Exactly solvable pieces for the spin-1/2 Heisenberg model on a bond-depleted simple cubic lattice, J = (1/2, −1, 2/3, 3/4)

Spins 1/2 sit on an infinite simple cubic lattice with 1/3 of its bonds removed. Its 3D cell has four sites (A1, A2, B1, B2), and A2(1,0,0) is A2 shifted by (1,0,0) cells. Each cell's eight bonds form four symmetry classes:
class 1, J₁ = 1/2: A1–A2, A1–A2(1,0,0) (making chains)
class 2, J₂ = −1: A1–A2(0,1,0), A1–A2(1,1,0) (making chains)
class 3, J₃ = 2/3: B1–B2, B1–B2(1,0,0) (making chains)
class 4, J₄ = 3/4: A1–B1, A2–B2(0,−1,1) (making dimers)
H = Σ J Sᵢ·Sⱼ counts each bond once, with ħ = 1. Bound the ground-state energy per site, e.

Decimal bounds are rounded outwards (lower ones down, upper ones up). Gaps and percentages come from the printed numbers.

Let cₖ be the mean of ⟨S·S⟩ over class k. The classes have 1/2, 1/2, 1/2 and 1/2 bonds per site, so e = (1/4)c₁ − (1/2)c₂ + (1/3)c₃ + (3/8)c₄. An operator inequality on a small piece, averaged over its symmetry copies, constrains c₁, c₂, c₃ and c₄ in any state. Minimizing e under such constraints gives a lower bound. A piece's sites are numbered as listed, and a sum of spins shares its letter with its quantum number.

Single bonds allow −3/4 ≤ c₁, c₂, c₃, c₄ ≤ 1/4, so e ≥ −27/32, with the optimum c = (−3/4, 1/4, −3/4, −3/4).

Stars.
(a) On the two-arm star {B1, A1, B2}, K = S₂+S₃ and T = S₁+K give S₁·K = (1/2)T(T+1) − (1/2)K(K+1) − 3/8, with minimum −1 at (K, T) = (1, 1/2) (next 0 at (0, 1/2), then 1/2 at (1, 3/2)). Its bonds 1–3 (class 3) and 1–2 (class 4) give c₃ + c₄ ≥ −1, which the last optimum's −3/2 violates.
(b) On the three-arm star {A1, A2, B1, A2(1,0,0)}, K = S₂+S₃+S₄ and T = S₁+K give S₁·K = (1/2)T(T+1) − (1/2)K(K+1) − 3/8, with minimum −5/4 at (K, T) = (3/2, 1) (next −3/4 at (1/2, 0), then 1/4 at (1/2, 1)). Its bonds 1–2, 1–4 (class 1) and 1–3 (class 4) give 2c₁ + c₄ ≥ −5/4, which the last optimum's −9/4 violates.
(c) The three-arm star {B1, A1, B2, B2(1,0,0)} has the levels of (b). Its bonds 1–3, 1–4 (class 3) and 1–2 (class 4) give 2c₃ + c₄ ≥ −5/4, which the last optimum's −9/4 violates.
By c₂ ≤ 1/4, (a), (b) and (c), e = (1/2)(−c₂) + (1/6)(c₃ + c₄) + (1/8)(2c₁ + c₄) + (1/12)(2c₃ + c₄) ≥ −1/8 − 1/6 − 5/32 − 5/48 = −53/96, now at c = (−1/4, 1/4, −1/4, −3/4).

Complete multipartite pieces gain nothing, as c = (−1/4, 1/4, −1/4, −3/4) still satisfies the one inequality kept for these pieces: 2c₁ + 2c₂ ≥ −2, from equal weights on the square {A1, A1(1,0,0), A2(1,0,0), A2(1,1,0)} (opposite corners first).

Trial states give upper bounds.
Put A2 and B1 down and A1 and B2 up, reversing with each step along the second or third axis. Then 2 of 2, 0 of 2, 2 of 2 and 2 of 2 bonds are antiparallel, so c = (−1/4, 1/4, −1/4, −1/4) and e ≤ −35/96 < −0.3645.
On each antiparallel bond, with i up and j down, now apply exp(−2iθ SˣᵢSʸⱼ), and write s = sin θ, u = cos θ. These gates commute, and a partner of spin S shortens a site's mean spin by u^(2S). Summing 2S over a site's partners gives m = 3. With g = uᵐ⁻¹, a gated bond's ⟨S·S⟩ is multiplied by gᵢgⱼ + s(gᵢ + gⱼ), and any other's by u^(2S) for each partner that its ends don't share:
  c₁ = −(1/4)u⁴ − (1/2)su²
  c₂ = (1/4)u⁶
  c₃ = −(1/4)u⁴ − (1/2)su²
  c₄ = −(1/4)u⁴ − (1/2)su²
At s = 0.25, c ≈ (−0.3369, 0.2060, −0.3369, −0.3369) and e ≤ −0.4258.

Each row keeps the pieces above it, except in the last column. Gaps run from the exact fractions above to the −0.4258 of the gated state, relative to its magnitude.
pieces added | inequalities kept for these pieces (the strongest for each left side) | e ≥ | gap | e ≥ from these and single bonds
single bonds | 8 | −0.8438 | 98% | −0.8438
stars | 16 | −0.5521 | 30% | −0.5521
complete multipartite pieces | 1 | −0.5521 | 30% | −0.8438
Of the inequalities kept in all rows together, 13 aren't printed above, as no bound in the table needs them.

So −0.5521 ≤ e ≤ −0.4258. The gated state leaves slack 0.0440 in c₂ ≤ 1/4, 0.3262 in (a), 0.2393 in (b) and 0.2393 in (c). Multiplied by 1/2, 1/6, 1/8 and 1/12, that is 17%, 43%, 24% and 16% of the gap of 0.1263. With e ≤ −0.4258, single bonds and the lettered inequalities force c₂ ≥ −0.003; c₃ ≤ 0.129.

Varying J₃ alone also uses:
  2c₃ ≥ −1, from equal weights on the two-arm star {B1, B2, B2(1,0,0)}
The bound is then a broken line:
J₃ | optimal c | e ≥
0 to 1 | (−1/4, 1/4, −1/4, −3/4) | −15/32 − (1/8)J₃
1 to 2 | (−1/2, 1/4, −1/2, −1/4) | −11/32 − (1/4)J₃